The first gap of a non-separable two-dimensional optical lattice, without searching the zone

An atom in the infinite continuum has H = −(∂x² + 0.75∂y²) + V, of period 2π in each coordinate, with

V = −0.5 C₁ − 0.5 C₂ − 0.3 C₃ + 0.05 C₄ + 0.2 C₅
C₁ = cos x
C₂ = cos y
C₃ = cos x cos y
C₄ = cos 2y
C₅ = cos x cos 2y

All quantities are dimensionless, and Eₙ(k) is the nth Bloch level. Bound Δ = min E₂(k) − max E₁(k).

Bounds are rounded outwards (lower ones down, upper ones up). Percentages and bounds on Δ come from the printed numbers.

First compare with separable potentials. For factors in [−1, 1], a product falls short of 1 by at most the sum of their shortfalls, and is at most the mean of their squares. Both bounds are exact at the origin:

−1 + cos x + cos y ≤ C₃ ≤ 1/2 + (1/4) cos 2x + (1/4) cos 2y
−1 + cos x + cos 2y ≤ C₅ ≤ 1/2 + (1/4) cos 2x + (1/4) cos 4y
V ≥ V₋ = −0.35 − 0.3 cos x − 0.075 cos 2x − 0.5 cos y + 0.175 cos 2y
V ≤ V₊ = 0.4 − 0.8 cos x + 0.05 cos 2x − 0.8 cos y + 0.05 cos 2y + 0.05 cos 4y

Their bands are sums of one-dimensional bands, whose edges are periodic or antiperiodic levels. Leaving out the constants:

axis | V₋: band 1 starts above | V₋: band 2 starts above | V₊: band 1 ends below
x | −0.047 | 0.392 | −0.207
y | −0.130 | 0.352 | −0.284

So E₁ ≤ 0.4 − 0.207 − 0.284 = −0.091 and, exciting along x, E₂ ≥ −0.35 + 0.392 − 0.13 = −0.088. That proves Δ ≥ 0.003.

Next put walls at x, y = ±π. Every Bloch state is allowed by free (Neumann) walls, and every state within hard (Dirichlet) walls obeys any Bloch condition. So at all k, E₂ is at least the second free level N₂, and E₁ at most the first hard level D₁. The box's states separate by parity. Term by term V ≥ −(0.5×1 + 0.5×1 + 0.3×1 + 0.05×1 + 0.2×1) = −1.55, and subdividing the cell proves V ≥ v = −1.08.

The factor cosⁿ(x/2) vanishes on the walls, and has ⟨−∂x²⟩ = n²/(8n − 4) and ⟨cos hx⟩ = n!²/[(n − h)!(n + h)!]. The product with n = 2 and 2 has kinetic energy 1/3 + 1/4, and ⟨C₁⟩ = 2/3, ⟨C₂⟩ = 2/3, ⟨C₃⟩ = 4/9, ⟨C₄⟩ = 1/6 and ⟨C₅⟩ = 1/9. So D₁ ≤ −0.186, which with the bound from V₋ gives Δ ≥ 0.098.

N₂ is the least of the second all-even free level and the other parities' lowest ones. To see how one is bounded, take the lowest that is odd only in y.

function | kinetic energy t | mean square
f₁ = sin(y/2) | 0.1875 | 1/2
f₂ = cos x sin(y/2) | 1.1875 | 1/4
f₃ = sin(3y/2) | 1.6875 | 1/2
f₄ = cos x sin(3y/2) | 2.6875 | 1/4
f₅ = cos 2x sin(y/2) | 4.1875 | 1/4
f₆ = sin(5y/2) | 4.6875 | 1/2
f₇ = cos 2x sin(3y/2) | 5.6875 | 1/4
f₈ = cos x sin(5y/2) | 5.6875 | 1/4
f₉ = cos 2x sin(5y/2) | 8.6875 | 1/4

C₁f₁ = f₂
C₂f₁ = −(1/2) f₁ + (1/2) f₃
C₃f₁ = −(1/2) f₂ + (1/2) f₄
C₄f₁ = −(1/2) f₃ + (1/2) f₆
C₅f₁ = −(1/2) f₄ + (1/2) f₈
Vf₁ = 0.25 f₁ − 0.35 f₂ − 0.275 f₃ − 0.25 f₄ + 0.025 f₆ + 0.1 f₈
C₁f₂ = (1/2) f₁ + (1/2) f₅
C₂f₂ = −(1/2) f₂ + (1/2) f₄
C₃f₂ = −(1/4) f₁ + (1/4) f₃ − (1/4) f₅ + (1/4) f₇
C₄f₂ = −(1/2) f₄ + (1/2) f₈
C₅f₂ = −(1/4) f₃ + (1/4) f₆ − (1/4) f₇ + (1/4) f₉
Vf₂ = −0.175 f₁ + 0.25 f₂ − 0.125 f₃ − 0.275 f₄ − 0.175 f₅ + 0.05 f₆ − 0.125 f₇ + 0.025 f₈ + 0.05 f₉

Orthogonal to f₁ and f₂, H ≥ t + v ≥ 1.6875 − 1.08 = 0.6075. So E = 0.13 is a lower bound if the Schur complement of H − E on f₁ and f₂ is nonnegative. Each other function lowers that by at most the product of its couplings over t + v − E, which leaves 1/2 × [[a, b], [b, c]], with
a = 0.3075 − 0.075625/0.4775 − 0.03125/1.4775 − 0.000625/3.4775 − 0.005/4.4775 ≥ 0.126
c = 0.65375 − 0.015625/0.4775 − 0.0378125/1.4775 − 0.0153125/2.9775 − 0.0025/3.4775 − 0.008125/4.4775 − 0.00125/7.4775 ≥ 0.587
|b| = |−0.175 − 0.034375/0.4775 − 0.034375/1.4775 − 0.00125/3.4775 − 0.00125/4.4775| ≤ 0.271
As a > 0 and ac ≥ b², this level is at least 0.13. That is above the −0.088 from V₋.

In large bases of sines and cosines, Ritz's method and a Schur complement, with V ≥ −1.08 on the omitted functions, give:

walls | first function | its energy | lowest level | second level
free | 1 | 0 | [−0.316, −0.315] | [0.804, 0.805]
free | sin(y/2) | 0.4375 | [0.26605, 0.26606] | –
free | sin(x/2) | 0.5 | [0.364, 0.365] | –
free | sin(x/2) sin(y/2) | 0.8625 | [0.815, 0.816] | –
hard | cos(x/2) cos(y/2) | −0.1375 | [−0.21791, −0.21790] | –

So N₂ ≥ 0.26605, from the sin(y/2) level, D₁ ≤ −0.21790, and Δ ≥ 0.48395. Conversely, E₂ ≤ 0.26606 at k = (0, 1/2) and E₁ ≥ −0.21791 at (1/2, 1/2), so Δ ≤ 0.48397. Reflected in the walls, a box's states are Bloch states, and here the walls lose nothing within the precision. Smaller bases, with at least one function for each level, fall short of that upper bound on Δ as follows.

kinetic energy up to | free functions | N₂ ≥ | D₁ ≤ | Δ ≥ | relative shortfall | time
1 | 7 | −0.07 | −0.13 | 0.06 | 88% | 10 ms
2.5 | 13 | 0.232 | −0.215 | 0.447 | 7.6% | 21 ms
5 | 24 | 0.26581 | −0.21733 | 0.48314 | 0.17% | 9 ms
10 | 44 | 0.26605 | −0.21789 | 0.48394 | 0.0062% | 10 ms

Moving one pair of walls to 0 and 2π gives N₂ ≥ −0.251 and D₁ ≤ 0.425 for x; N₂ ≥ −0.28 and D₁ ≤ 0.358 for y. Each of these fails to separate the bands.